The one-dimensional soft-Coulomb model of H₂

Two electrons on a continuous line repel by w(r) = 1/√(r² + 0.25), in atomic units. Fixed nuclei of charges 1 and 1 at x = −1 and 1 attract each with v(x) = −1/√((x + 1)² + 0.25) − 1/√((x − 1)² + 0.25). E is the lowest singlet. Nuclear repulsion is not included.

Bounds, including those on v, orbital energies and Onsager's cost, are rounded outwards (lower ones down, upper ones up). Gaps come from the printed numbers.

Cutting the line at ±7 with Neumann conditions can only lower E, and v ≥ −0.291 outside. With one or two electrons out there, their repulsion dropped and the rest bounded as below, the energy is at least −1.894 − 0.291 = −2.185 or −2 × 0.291 = −0.582. So a lower bound for |x| < 7 holds on the whole line, up to −2.185.

At the nuclei, v(1) = −1/√4.25 − 2 = −2.485. Inside the cuts, orbitals 1 to 7 have energies of at least −1.894, −1.390, −0.639, −0.428, −0.294, −0.166, 0.076. Dropping w gives E ≥ −2 × 1.894 = −3.788.

Onsager: w is positive definite, so the two electrons with countercharges 0.8 and 0.8 at −1 and 1 have energy ≥ 0, self-terms included. In place of their repulsion, v becomes −0.2/√((x + 1)² + 0.25) − 0.2/√((x − 1)² + 0.25), at a cost of ½(2 + 0.8² + 0.8²)w(0) + 0.64w(2) ≤ 3.591. The new levels inside the cuts give E ≥ −2 × 0.309 − 3.591 = −4.209, worse than dropping w.

A preliminary trial state gives E ≤ −2.93. Bazley's inequality w ≥ P[P(w + c)⁻¹P]⁻¹P − c holds for any projection P and shift c > 0. If P keeps the orbital products with energy under the cutoff −2.93 + c, all others stay at or above −2.93, and a finite matrix gives the bound. For the orbitals (1,1) alone, ⟨w⟩ ≈ 1.043 would become 1/1.0294 − 0.15 ≈ 0.821 at c = 0.15. The cutoff −2.78 keeps (1,1) and (1,2), where 1/(w + 0.15) ≈ [[1.029, 0], [0, 0.879]]. From unrounded entries and orbital energies, H becomes [[−2.966, 0], [0, −2.295]], which gives −2.966. The best trial state's main configurations in the first eight orbitals have these uncertified weights.
orbitals | energy | in that matrix's lowest state | in the best trial state (hard-wall orbitals)
(1,1) | −2 × 1.894 = −3.788 | 1.0000 | 0.8438
(2,2) | −2 × 1.390 = −2.780 | left out | 0.1085
(1,3) | −1.894 − 0.639 = −2.533 | left out | 0.0421
(1,5) | −1.894 − 0.294 = −2.188 | left out | 0.0028
(2,4) | −1.390 − 0.428 = −1.818 | left out | 0.0006
(1,7) | −1.894 + 0.076 = −1.818 | left out | 0.0006
(3,3) | −2 × 0.639 = −1.278 | left out | 0.0005
all others | – | under 0.0005 | 0.0011

Rayleigh–Ritz with walls at ±7 gives upper bounds, and gaps are relative to w's effect, 0.857.
c | cutoff | Neumann states | lower | upper | gap | time
0.15 | −2.78 | 2 | −2.97 | −2.74 | 27% | 30 ms
0.7 | −2.23 | 5 | −2.940 | −2.919 | 2.5% | 30 ms
1.5 | −1.43 | 13 | −2.9340 | −2.9257 | 0.97% | 30 ms
3 | 0.07 | 36 | −2.9318 | −2.9292 | 0.30% | 30 ms
10 | 7.07 | 156 | −2.93091 | −2.93075 | 0.019% | 50 ms
30 | 27.07 | 480 | −2.9308640 | −2.9308549 | 0.0011% | 0.21 s
So −2.9308640 ≤ E ≤ −2.9308549. The trial state has ⟨w⟩ ≈ 0.682 and largest natural occupations 1.775, 0.219, 0.006, under 0.001, with 1.00 and 1.00 electrons nearest to x = −1 and 1.

Moving the two nuclei gives:
distance | nuclear repulsion | that plus E
1 | w(1) = 0.8944 | [−2.62043, −2.62040]
1.5 | w(1.5) = 0.6325 | [−2.54269, −2.54267]
2 | w(2) = 0.48507125 | [−2.4457928, −2.4457836]
2.5 | w(2.5) = 0.3922 | [−2.38715, −2.38714]
3.5 | w(3.5) = 0.2828 | [−2.35380, −2.35379]
The total rises at each step outwards.